A ±J spin glass on the kagome lattice, repeating every 27 sites

The infinite kagome lattice consists of the integer points (x, y) with x and y not both even, with metric R² = x² + xy + y². Spins σ = ±1 have H = −Σ J σσ′, with bonds on the pairs at R² = 1. The couplings have periods (6,0) and (0,6). A cell's sites are a (1,0), b (3,0), c (5,0), d (0,1), e (1,1), f (2,1), g (3,1), h (4,1), i (5,1), j (1,2), k (3,2), l (5,2), m (0,3), n (1,3), o (2,3), p (3,3), q (4,3), r (5,3), s (1,4), t (3,4), u (5,4), v (0,5), w (1,5), x (2,5), y (3,5), z (4,5), A (5,5). Two letters name a bond, which may cross into the next cell. Unless listed, J = 1.

Sample 1: J = −1 on ax, hk, kp, wx, yz.
Sample 2: J = −1 on by, bz, ch, cv, il, lr, tx, vA, yz.
Sample 3: J = −1 on ae, aw, ax, bf, bg, by, bz, cv, cA, di, fj, kp, lr, pq, pt, ty, uA, vA, xy, yz.
Sample 4: J = −1 on ad, bg, by, de, dl, fj, gh, hi, hk, il, lq, mn, no, qr, sv, tx, wx, yz, zA.

Bound each sample's ground-state energy per cell, E₀, over all configurations of the infinite lattice.

Per cell, E = −S + 2W, where S is the sum of the strengths |J|, and W is that sum over the broken (positive) terms. A loop with a negative product of J is frustrated: it must break a bond. If such loops are weighted so that those through each term add to at most its strength, their total weight is at most W. Those tried here repeat no letter, and loops must close in the infinite lattice.

Sample 1 has S = 54. Its shortest candidates have 3 terms (byz, ghk, kop), and the best weights give W ≥ 3. Breaking by, gh, ko in every cell would pay for these, but gives optxws no break. Allowing up to 6, 7, 8, 9, 10 terms (6, 27, 81, 147, 197 candidates) gives 4, 9/2, 9/2, 9/2, 5.
The certificate puts weight 1 on aefbyx, optxws, qruzyt, fghkonj, bgkpqlicAz. So E₀ ≥ −54 + 2·5 = −44.
Setting σ = +1 on the whole cell breaks ax, hk, kp, wx, yz, so W = 5 and E₀ = −44. The shortest loops proved 60% of W. A ground state can break terms with spare strength only at zero density, and here these are ad, aw, ch, cv, de, di, dl, ej, hi, jm, lr, mn, mr, mu, ns, sv, uA, vw, vA.

Sample 2 has S = 54. Its shortest candidates have 3 terms (byz, chi, dil, lqr, txy), and the best weights give W ≥ 5. Breaking by, ch, di, lq, tx in every cell would pay for these, but gives dejmrl no break. Allowing up to 6 terms (12 candidates) gives 7.
The certificate puts weight 1 on adicvw, aefbyx, dejmrl, hilqpk, mnsvAu, optxws, qruzyt. So E₀ ≥ −54 + 2·7 = −40.
Setting σ = +1 only on c, l, u, z, A breaks by, ci, dl, lq, mu, ru, tx, so W = 7 and E₀ = −40. The shortest loops proved 71% of W. Strength is spare on bg, bz, ch, cA, fg, fj, gh, gk, jn, ko, no, zA.

Sample 3 has S = 54. Its shortest candidates have 3 terms (ade, byz, cvA, dil, efj, kop, lqr, uzA), and the best weights give W ≥ 8.
The certificate puts weight 1 on ade, byz, cvA, dil, efj, kop, lqr, uzA. So E₀ ≥ −54 + 2·8 = −38.
Setting σ = +1 only on a, b, d, l, p, y, A breaks by, cv, de, fj, il, lq, op, zA, so W = 8 and E₀ = −38.

Sample 4 has S = 54. Its shortest candidates have 3 terms (awx, bfg, chi, efj, jmn, nos, svw, txy, uzA), and the best weights give W ≥ 9.
The certificate puts weight 1 on awx, bfg, chi, efj, jmn, nos, svw, txy, uzA. So E₀ ≥ −54 + 2·9 = −36.
Setting σ = −1 only on b, d, f, g, i, k, n, o, p, q, s, t, z breaks bg, ci, ef, jn, no, sw, ty, uz, wx, so W = 9 and E₀ = −36.

All this took 0.4 s, with the cell's loops already listed.